Entropy of the lattice gas with at most two particles to a bond on the pyrochlore lattice

The infinite pyrochlore lattice has sites A, B, C and D in each cell (x,y,z). The bonds are A–B, A–B(−1,0,0), A–C, A–C(0,−1,0), A–D, A–D(0,0,−1), B–C, B–C(1,−1,0), B–D, B–D(1,0,−1), C–D, C–D(0,1,−1) and their translates, where a bare letter means cell 0. Each site holds n = 0 to 2 particles, and cᵢⱼ is 1 if nᵢ + nⱼ > 2 and otherwise 0. The Boltzmann weight has a factor (1 − cᵢⱼ) for each bond. Z sums these weights on a box of N sites with free boundaries. Bound p = lim (ln Z)/N, the entropy per site.

Bounds are rounded outwards (lower ones down, upper ones up). Gaps and percentages come from the printed numbers.

Give the states 0, 1, 2 independent probabilities (1/2, 1/2, 0) on every site, which breaks no exclusion. No state has an entropy above p, so p ≥ 0.6931.

Order the sites by z, then y, then x, then letter, and write the weight as a product of one factor W per site, which depends on that site and on a few earlier ones, its shield. Summing over the last site turns its W into a number R(shield), and so on backwards, so each site multiplies Z by between min R and max R. Moving a positive factor from some sites in one W to their translates in another leaves p unchanged, and can make R more even. Each site is numbered 0, and its shield 1, 2, … is the first k of its list.
A: B(−1,0,0), C(0,−1,0), D(0,0,−1), D(0,1,−1), C(1,−1,0), D(1,0,−1), D(1,1,−1), D(−1,0,0)
B: A, C(1,−1,0), D(1,0,−1), D(0,1,−1), D(1,1,−1), C(2,−1,0), D(2,0,−1), D(1,−1,0)
C: B, A, D(0,1,−1), D(0,2,−1), D(−1,2,−1), D(1,1,−1), C(−1,0,0), D(−1,1,−1)
D: C, B, A, D(−1,0,0), D(1,−1,0), D(0,−1,0), D(1,1,−1), D(2,−1,0)
States that break an exclusion within the shield cannot occur, and are left out.

With nothing moved, only the sites that interact with site 0 matter.
A: With the exclusion already obeyed on 1–2, 1–3 and 2–3, W = (1 − c₀₁)(1 − c₀₂)(1 − c₀₃), so R(000) = 3, R(002) = R(020) = R(200) = 1, and otherwise R = 2.
B: With the exclusion already obeyed on 2–3, W = (1 − c₀₁)(1 − c₀₂)(1 − c₀₃), so R(000) = 3, R(001) = R(010) = R(011) = R(100) = R(101) = R(110) = R(111) = 2, and otherwise R = 1.
C: With the exclusion already obeyed on 1–2, W = (1 − c₀₁)(1 − c₀₂)(1 − c₀₃), so R(000) = 3, R(001) = R(010) = R(011) = R(100) = R(101) = R(110) = R(111) = 2, and otherwise R = 1.
D: With the exclusion already obeyed on 1–2, 1–3 and 2–3, W = (1 − c₀₁)(1 − c₀₂)(1 − c₀₃), so R(000) = 3, R(002) = R(020) = R(200) = 1, and otherwise R = 2.
Hence 1 × 1 × 1 × 1 ≤ e^(4p) ≤ 3 × 3 × 3 × 3, and 0.000 ≤ p ≤ 1.099.

At k = 3, move factors from 1 of A to 0 of B; 2 of A to 0 of C; 3 of A to 0 of D; 3 of D to 0 of A; 2 of D to 0 of B and 1 of D to 0 of C.
A: With the exclusion already obeyed on 1–2, 1–3 and 2–3, W = (1 − c₀₁)(1 − c₀₂)(1 − c₀₃) · (5/4)^(−n₀² + n₁² + n₂² + n₃²), so R(000) = 1 + 4/5 + 256/625 = 1381/625, R(001) = R(010) = R(100) = 5/4 + 1 = 9/4, R(002) = R(020) = R(200) = 625/256, R(011) = R(101) = R(110) = 25/16 + 5/4 = 45/16, R(111) = 125/64 + 25/16 = 225/64.
B: With the exclusion already obeyed on 2–3, W = (1 − c₀₁)(1 − c₀₂)(1 − c₀₃) · (4/5)^(2n₀²), so R(000) = 1 + 0.640 + 0.168 = 1.808, R(001) = R(010) = R(011) = R(100) = R(101) = R(110) = R(111) = 1 + 0.640 = 1.640, and otherwise R = 1.000.
C: With the exclusion already obeyed on 1–2, W = (1 − c₀₁)(1 − c₀₂)(1 − c₀₃) · (4/5)^(2n₀²), so R(000) = 1 + 0.640 + 0.168 = 1.808, R(001) = R(010) = R(011) = R(100) = R(101) = R(110) = R(111) = 1 + 0.640 = 1.640, and otherwise R = 1.000.
D: With the exclusion already obeyed on 1–2, 1–3 and 2–3, W = (1 − c₀₁)(1 − c₀₂)(1 − c₀₃) · (4/5)^(n₀² − n₁² − n₂² − n₃²), so R(000) = 1 + 4/5 + 256/625 = 1381/625, R(001) = R(010) = R(100) = 5/4 + 1 = 9/4, R(002) = R(020) = R(200) = 625/256, R(011) = R(101) = R(110) = 25/16 + 5/4 = 45/16, R(111) = 125/64 + 25/16 = 225/64.
Hence, rounding outwards, 1381/625 × 1.000 × 1.000 × 1381/625 ≤ e^(4p) ≤ 225/64 × 1.808 × 1.808 × 225/64, and 0.396 ≤ p ≤ 0.925.

Next, arbitrary moved factors are optimized for each side separately, the lower one by a local search. The upper bound is then the Markov entropy decomposition, which replaces the entropy per site by that of a site given its shield. Gaps are relative to Δ ≈ 0.700, the midpoint of the best bounds.
k | shield states | p ≥ | p ≤ | gap/Δ | time
3 | 58 | 0.697 | 0.710 | 1.9% | 0.2 s
4 | 174 | 0.6983 | 0.7059 | 1.1% | 0.5 s
5 | 522 | 0.6983 | 0.7053 | 1.0% | 0.8 s
6 | 1,467 | 0.6983 | 0.7018 | 0.50% | 2 s
7 | 3,915 | 0.6983 | 0.7017 | 0.49% | 6 s
8 | 9,315 | 0.6983 | 0.7016 | 0.47% | 18 s

The Bethe approximation, 0.7018, lies 0.029% of Δ above the best upper bound. At k = 5, the upper bound is 1.099 with nothing moved, 0.7355 with one-site factors, 0.7122 with pairs and 0.7053 with triples, as with all factors.

The local distribution that attains the k = 8 upper bound has, uncertified, ⟨nᵢ⟩ = 0.488, against 0.500 in the product state. With an added weight w^(nᵢ) for each site, the bounds on p are these.
w | product state ≥ | k = 5 ≥ | k = 5 ≤
4/5 | 0.587 | 0.5962 | 0.6029
7/8 | 0.628 | 0.6359 | 0.6426
10/11 | 0.646 | 0.6533 | 0.6601
1 | 0.693 | 0.6983 | 0.7053
11/10 | 0.741 | 0.7465 | 0.7528
8/7 | 0.761 | 0.7664 | 0.7725
5/4 | 0.810 | 0.8142 | 0.8200